Temple and Schur bounds for Fe₅ as a sulfide-bridged cubane with a dangling site

All 5 sites are Fe²⁺ (s = 2). H = Σ J Sᵢ·Sⱼ over 7 bonds (model values, cm⁻¹):
J = 150 on 1–2, 2–3
J = 100 on 1–4, 3–4
J = 60 on 4–5
J = 50 on 2–4
J = 45 on 1–3
Bound E(S), the lowest energy of total spin S, and find the ground state's spin.

Bounds are rounded outwards (lower ones down, upper ones up), and the squared elements w and the terms of Schur's sum are rounded up. Errors and differences come from the printed numbers.

With S(…) summing spins, H is H₀ = 45 S₁·S₃ + 150 S(1,3)·S₂ + 60 S(1,2,3,5)·S₄ plus V = 40 S₁·S₄ − 10 S₂·S₄ + 40 S₃·S₄. If S(1,3), S(1,2,3) and S(1,2,3,5) have spins a, b and c, H₀ has Kambe's levels ε = −52.5 a(a+1) + 75 b(b+1) − 30 c(c+1) + 30 S(S+1) − 900. Piece by piece,
  40 S₄·S(1,3) ≥ −40×2×(4 + 1) = −400
  −10 S₂·S₄ ≥ −10×2×2 = −40
So V ≥ −400 − 40 = −440.

By Weyl, a sector's nth level is at least its nth ε − 440; ρ is this bound for n = 2. Its first Kambe state has ⟨H⟩ = η ≥ E, where each bond of V adds J × projection factors × the dot product of the groups it joins. V's squared elements w to other states follow from 6j symbols, and only nonzero ones are listed. Temple gives E ≥ η − Σw/(ρ − η) if η < ρ. The Schur complement gives E ≥ L if L < ρ and Σ w/(ε − 440 − L) ≤ η − L.

S = 2, 65 multiplets: (a, b, c) = (4, 2, 4) at ε = −1920, (4, 2, 3) at −1680, (3, 1, 3) at −1560, (4, 2, 2) at −1500, …
  η = −1920 + 40×(5/12)×(−10) − 10×(−1/3)×(−10) + 40×(5/12)×(−10) = −6860/3, between −2286.667 and −2286.666, and ρ = −2120.
  To (4, 2, 3) at −1680: w = (5×40 + 4×10 + 5×40)²×1/28 < 6914.3
  To (4, 3, 4) at −1470: w = (40 + 2×10 + 40)²×125/252 < 4960.4
  To (4, 3, 3) at −1230: w = (40 + 2×10 + 40)²×5/588 < 85.035
  Temple: E ≥ −2286.667 − 11959.735/166.666 ≥ −2358.5.
  Schur: L = −2331.3 works, as 6914.3/211.3 + 4960.4/421.3 + 85.035/661.3 ≤ 32.723 + 11.775 + 0.129 = 44.627 ≤ 44.633.

S = 1, 45 multiplets: (a, b, c) = (4, 2, 3) at ε = −1800, (3, 1, 3) at −1680, (4, 2, 2) at −1620, (4, 2, 1) at −1500, …
  η = −1800 + 40×(5/12)×(−8) − 10×(−1/3)×(−8) + 40×(5/12)×(−8) = −6280/3, between −2093.34 and −2093.33, and ρ = −2120.
  To (4, 2, 2) at −1620: w = (5×40 + 4×10 + 5×40)²×2/45 < 8605
  To (4, 3, 3) at −1350: w = (40 + 2×10 + 40)²×20/21 < 9524
  To (4, 3, 2) at −1170: w = (40 + 2×10 + 40)²×1/63 < 158.8
  Temple fails, as η ≥ ρ.
  Schur: L = −2186 works, as 8605/126 + 9524/396 + 158.8/576 ≤ 68.3 + 24.06 + 0.28 = 92.64 ≤ 92.66.

S = 3, 70 multiplets: (a, b, c) = (4, 2, 4) at ε = −1740, (4, 3, 5) at −1590, (4, 2, 3) at −1500, (3, 1, 3) at −1380, …
  η = −1740 + 40×(5/12)×(−7) − 10×(−1/3)×(−7) + 40×(5/12)×(−7) = −5990/3, between −1996.67 and −1996.66, and ρ = −2030.
  To (4, 3, 5) at −1590: w = (40 + 2×10 + 40)²×55/63 < 8731
  To (4, 2, 3) at −1500: w = (5×40 + 4×10 + 5×40)²×25/336 < 14405
  To (4, 3, 4) at −1290: w = (40 + 2×10 + 40)²×35/144 < 2431
  To (4, 3, 3) at −1050: w = (40 + 2×10 + 40)²×125/7056 < 177.2
  Temple fails, as η ≥ ρ.
  Schur: L = −2147 works, as 8731/117 + 14405/207 + 2431/417 + 177.2/657 ≤ 74.63 + 69.59 + 5.83 + 0.27 = 150.32 ≤ 150.33.

S = 0, 16 multiplets: (a, b, c) = (4, 2, 2) at ε = −1680, (3, 1, 2) at −1560, (2, 0, 2) at −1395, (3, 2, 2) at −1260, …
  η = −1680 + 40×(5/12)×(−6) − 10×(−1/3)×(−6) + 40×(5/12)×(−6) = −1900, and ρ = −2000.
  To (4, 3, 2) at −1230: w = (40 + 2×10 + 40)²×10/7 < 14286
  Temple fails, as η ≥ ρ.
  Schur: L = −2000.1 works, as 14286/330.1 ≤ 43.28 ≤ 100.1. Only L < ρ stops L from rising, although V doesn't couple the first state to the second.

Diagonalization certifies −2311.114 ≤ E(2) ≤ −2311.113. Errors from that upper end, relative to η − E ≈ −2286.666 + 2311.113 = 24.447, with Schur and Ritz keeping the lowest Kambe states exactly:
  Weyl: ≥ −2360 (200%)
  Temple: ≥ −2358.5 (194%)
  1 state: ≥ −2331.3 (83%), ≤ −2286.666 (100%)
  2 to 3 states: ≥ −2314.1 (12%), ≤ −2303.7 (30%)
  5 states: ≥ −2312.9 (7.3%), ≤ −2305.1 (25%)
  9 states: ≥ −2311.43 (1.3%), ≤ −2310.23 (3.6%)
  16 states: ≥ −2311.146 (0.13%), ≤ −2311.014 (0.40%)
Second-order perturbation theory, −2286.666 − 6914.3/240 − 4960.4/450 − 85.035/690 ≈ −2326.6, is too low by 63% of η − E.

For other spins Weyl gives E(4) ≥ −1940 from (4, 2, 4), E(5) ≥ −1640 from (4, 2, 4), E(6) ≥ −1280 from (4, 2, 4), and no less for the rest. So S = 2 is lowest, by between −2186 + 2311.113 = 125.113 and −2093.33 + 2311.114 = 217.784 cm⁻¹.